Casimir bounds for spins 1/2 on a ring of 4 linked tetrahedra

All 16 sites have spin s = 1/2. H = Σ J Sᵢ·Sⱼ over 28 bonds:
J = 1 on the path 1–2–…–16, 1–3, 1–4, 1–16, 2–4, 5–7, 5–8, 6–8, 9–11, 9–12, 10–12, 13–15, 13–16, 14–16
Bound E₀, the lowest of its 65,536 energies, by splitting H into solvable pieces.

Bounds are rounded outwards (lower ones down, upper ones up). Gaps, the slack and its shares come from the printed numbers.

If H is a sum of pieces, E₀ is at least the sum of their lowest eigenvalues. S(A) sums the spins on the sites A, so S(A)² = Σ s(s+1) + 2Σ Sᵢ·Sⱼ. Two such spins of sizes a and b, coupled to c (written a ⊗ b → c), have S(A)·S(B) = [c(c+1) − a(a+1) − b(b+1)]/2. Images are under the 128 symmetries generated by (6 7), (10 11), (14 15), (2 3), (1 4)(5 16)(6 14)(7 15)(8 13)(9 12) and (1 5 9 13)(2 6 10 14)(3 7 11 15)(4 8 12 16).

Minimizing each bond, E₀ ≥ −28×(1/2)×(1/2 + 1) = −21. That would need S₁·S(2,3,4,16) = −4×0.75 = −3, below its minimum −1.5.

A star is a site with some of its neighbours. A linear program shares the couplings among stars:
  0.5 S₁·S(2,3,4,16) ≥ −0.5×(1/2)×(2 + 1) = −0.75 [8 images]
  0.5 S₂·S(1,3,4) ≥ −0.5×(1/2)×(3/2 + 1) = −0.625 [8 images]
Pairs in several pieces get their full J: 2×0.5 = 1 on 1–2, 1–4, 1–16, 2–3 (and pairs equivalent by symmetry). So E₀ ≥ −8×0.75 − 8×0.625 = −11. No weights do better: ⟨Sᵢ·Sⱼ⟩ = −0.25 on 1–2, 1–4; −0.75 on 1–16, 2–3 (and images) obeys all such inequalities at this energy. But it makes S(1,2,3)² = 2.25 + 2×(−2×0.25 − 0.75) = −0.25, below its minimum 0.75.

Adding triangles and tetrahedra:
  0.5 S(1,2,3,4)² ≥ 0; likewise S(5,6,7,8)², S(9,10,11,12)² and S(13,14,15,16)²
  S₁·S₁₆ ≥ −(1/2)×(1/2 + 1) = −0.75; likewise S₄·S₅, S₈·S₉ and S₁₂·S₁₃
Subtract the squares' s(s+1) terms, 8×0.75 = 6. So E₀ ≥ −4×0.75 − 6 = −9. Bicliques such as S(1,2)·S(3,4) gain nothing.

S(A)², S(B)² and S(A)·S(B) commute, so mixed pieces are solvable too, bonded or not:
  −(1/15) S(1,12)·S(13,14,15,16) + (1/30) S(13,14,15,16)² is least at 1 ⊗ 1 → 2: −(1/15)×1 + (1/30)×2 = 0 [4 images]
  (8/15) S₁·S(2,3,4,16) + (1/15) S(2,3,4,16)² is least at 1/2 ⊗ 2 → 3/2: (8/15)×(−3/2) + (1/15)×6 = −2/5 [8 images]
  −(1/15) S(1,16)·S(2,3,4) + (1/60) S(1,16)² + (1/6) S(2,3,4)² is least at 1 ⊗ 1/2 → 3/2: −(1/15)×(1/2) + (1/60)×2 + (1/6)×(3/4) = 1/8 [8 images]
Pairs in several pieces get their full J: 8/15 + 1/3 + 2/15 + 1/15 − 1/15 = 1 on 1–2; 2×8/15 + 1/15 − 2×1/15 = 1 on 1–4; 2/15 − 2×1/15 = 0 on 1–5, 1–14; 2×8/15 + 2×1/30 − 2×1/15 = 1 on 1–16; 2×1/3 + 2×2/15 + 1/15 = 1 on 2–3 (and pairs equivalent by symmetry). Subtract the squares' s(s+1) terms, (104/15)×(3/4) = 26/5. So E₀ ≥ −8×2/5 + 8×1/8 − 26/5 = −37/5.

Any state's mean energy bounds E₀ from above. A collinear state with 2, 3, 5, 6, 9, 10, 13, 16 down frustrates 1–4, 2–3, 5–6, 7–8, 9–10, 11–12, 13–16, 14–15 and gives −20×0.25 + 8×0.25 = −3. In a coupled state Sᵢ acts as gᵢS(A) (projection theorem), with g = 1 at first. Joining A to B adds the energy K times the product S(A)·S(B), where K = Σ J gᵢgⱼ over the bonds between them:
  Align S(4,16) to 1: g = 1/2.
  Align S(9,13) to 1: g = 1/2.
  S₁₀ with S₁₁, 1/2 ⊗ 1/2 → 0: product (0 − 0.75 − 0.75)/2 = −0.75, K = 1, energy −0.75.
  S₁₄ with S₁₅, 1/2 ⊗ 1/2 → 0: product (0 − 0.75 − 0.75)/2 = −0.75, K = 1, energy −0.75.
  S₂ with S₃, 1/2 ⊗ 1/2 → 0: product (0 − 0.75 − 0.75)/2 = −0.75, K = 1, energy −0.75.
  S₁ with S(4,16), 1/2 ⊗ 1 → 1/2: product (0.75 − 0.75 − 2)/2 = −1, K = 2×1×(1/2) = 1, energy −1; g scales by (0.75 − 1)/0.75 = −1/3 and 4/3.
  S₆ with S₇, 1/2 ⊗ 1/2 → 0: product (0 − 0.75 − 0.75)/2 = −0.75, K = 1, energy −0.75.
  S(1,4,16) with S₈, 1/2 ⊗ 1/2 → 1: product (2 − 0.75 − 0.75)/2 = 0.25, K = 0, energy 0; g scales by 1/2 and 1/2.
  S(1,4,8,16) with S₅, 1 ⊗ 1/2 → 1/2: product (0.75 − 2 − 0.75)/2 = −1, K = 1×(1/3) + 1×(1/2) = 5/6, energy −5/6; g scales by (2 − 1)/0.75 = 4/3 and −1/3.
  S(1,4,5,8,16) with S₁₂, 1/2 ⊗ 1/2 → 1: product (2 − 0.75 − 0.75)/2 = 0.25, K = 0, energy 0; g scales by 1/2 and 1/2.
  S(1,4,5,8,12,16) with S(9,13), 1 ⊗ 1 → 0: product (0 − 2 − 2)/2 = −2, K = 1×(1/3)×(1/2) + 2×1×(1/2)×(1/2) + 1×(2/9)×(1/2) = 7/9, energy −14/9.
So E₀ ≤ −4×0.75 − 1 − 5/6 − 14/9 = −115/18, with S = 0.

method | certified E₀ | relative gap to −6.6510
28 bonds | ≥ −21.0000 | 216%
+ 120 stars | ≥ −11.0000 | 65%
+ 20 triangles and tetrahedra | ≥ −9.0000 | 35%
+ 12 bicliques | ≥ −9.0000 | 35%
20 pieces as above | ≥ −7.4000 | 11%
SDP, ⟨O†O⟩ ≥ 0 for O linear in the spins (13 moments, <0.1 s) | ≥ −9.0001 | 35%
SDP, O quadratic (289 moments, 0.5 s) | ≥ −6.6623 | 0.17%
collinear | ≤ −3.0000 | 55%
coupled | ≤ −6.3888 | 3.9%
matrix-product state (6 multiplets kept, S = 0, 1 s) | ≤ −6.6510 | 0

Uncertified ⟨Sᵢ·Sⱼ⟩, averaged over images, in the matrix-product state (coupled state in brackets): 0.000 (0.000) on 1–2, −0.456 (−0.431) on 1–4, −0.456 (−0.417) on 1–16, −0.750 (−0.750) on 2–3. The last split's slack, −6.651 + 7.4 = 0.749, divides among its pieces by how far their means in that state (from unrounded correlations) exceed their minima:
piece | mean | minimum | share with images
(8/15) S₁·S(2,3,4,16) + (1/15) S(2,3,4,16)² | −0.3607 | −0.4 | 42%
−(1/15) S(1,12)·S(13,14,15,16) + (1/30) S(13,14,15,16)² | 0.054 | 0 | 29%
−(1/15) S(1,16)·S(2,3,4) + (1/60) S(1,16)² + (1/6) S(2,3,4)² | 0.152 | 0.125 | 29%